Frustrating spins 1 on an 8-site fragment of the triangular lattice

All 8 sites have spin s = 1. H = Σ J Sᵢ·Sⱼ over 11 bonds:
J = 1 on 1–2, 1–4, 2–5, 3–5, 4–5, 4–6, 6–7, 6–8
J = x on 2–3, 2–4, 7–8
As x rises from 0, bound the first point x* at which the ground state's total spin changes.

Bounds are rounded outwards (lower ones down, upper ones up), and the intercepts and slopes of the states' lines are rounded up. Percentages come from the printed bounds.

Write H = A + xB. For x ≤ 0, Lieb–Mattis applies to the sublattices {1,5,6} and {2,3,4,7,8}, of spins 3×1 = 3 and 5×1 = 5, so S = 2. Let E be the lowest energy with S = 2, and F that of the other 8 sectors. Certified diagonalization (<0.1 s) gives, at x = 0:
S | multiplets | energy ≥ | slope ⟨B⟩ ≤
0 | 91 | −9.675 | 2.713
1 | 232 | −10.155 | 2.709
2 | 280 | −10.593 | 2.863
3 | 238 | −9.236 | 2.816
4 | 154 | −7.160 | 2.817
5 | 76 | −4.441 | 2.824
The 3 sectors left out have energy ≥ −1.087.

Split B into solvable pieces, with S(…) summing spins:
  S₂·S(3,4) ≥ −1×(2 + 1) = −3
  S₇·S₈ ≥ −1×(1 + 1) = −2
So B ≥ −3 − 2 = −5. By Weyl, F ≥ −10.155 − 5x while E's state at x = 0 gives E ≤ −10.592 + 2.863x, so x* ≥ 0.437/7.863 ≥ 0.0555.

E and F are concave, so they lie above their chords and below their states' lines ⟨A⟩ + x⟨B⟩. The spin holds while one of E's lines is under F's chords, and has changed once one of F's lines is under E's chords. A coarse scan first finds the spin changed at x = 1, so start there.
x = 1: E ≥ −8.669 with line −5.983 − 2.684x, and F ≥ −9.775 (S = 0) with line −7.725 − 2.049x.
  −10.592 + 2.863x minus F's chord is −0.437 at 0 and 2.046 at 1, so x* ≥ 1×0.437/2.483 ≥ 0.17.
  −7.725 − 2.049x minus E's chord is 2.868 at 0 and −1.105 at 1, so x* ≤ 1×2.868/3.973 ≤ 0.73.
x = 0.5: E ≥ −9.206 with line −10.506 + 2.601x, and F ≥ −9.186 (S = 1) with line −9.458 + 0.545x.
  [0, 0.5] is safe: at worst, at 0.5, −9.205 < −9.186.
  −10.506 + 2.601x minus F's chord is −0.0195 at 0.5 and 1.87 at 1, so x* ≥ 0.5 + 0.5×0.0195/1.8895 ≥ 0.505.
  −9.458 + 0.545x minus E's chord is 0.0205 at 0.5 and −0.244 at 1, so x* ≤ 0.5 + 0.5×0.0205/0.2645 ≤ 0.539.
x = 0.55: E ≥ −9.078 with line −10.465 + 2.523x, and F ≥ −9.161 (S = 1) with line −9.409 + 0.453x.
  −10.506 + 2.601x minus F's chord is −0.0195 at 0.5 and 0.08555 at 0.55, so x* ≥ 0.5 + 0.05×0.0195/0.10505 ≥ 0.5092.
  −9.458 + 0.545x minus E's chord is 0.0205 at 0.5 and −0.08025 at 0.55, so x* ≤ 0.5 + 0.05×0.0205/0.10075 ≤ 0.5102.

So 0.5092 ≤ x* ≤ 0.5102. The width is 0.20% of the lower end, and Weyl's bound reached 11% of that end. To first order in x, S = 1 would cross at (−10.155 + 10.593)/(2.863 − 2.709) ≈ 2.84. Classical spins start to cant near 0.500. Further diagonalization finds a ground state with S = 1 at x = 0.512; S = 0 at x = 1; S = 1 at x = 1.5; S = 2 at x = 2, 3, 5 and 10.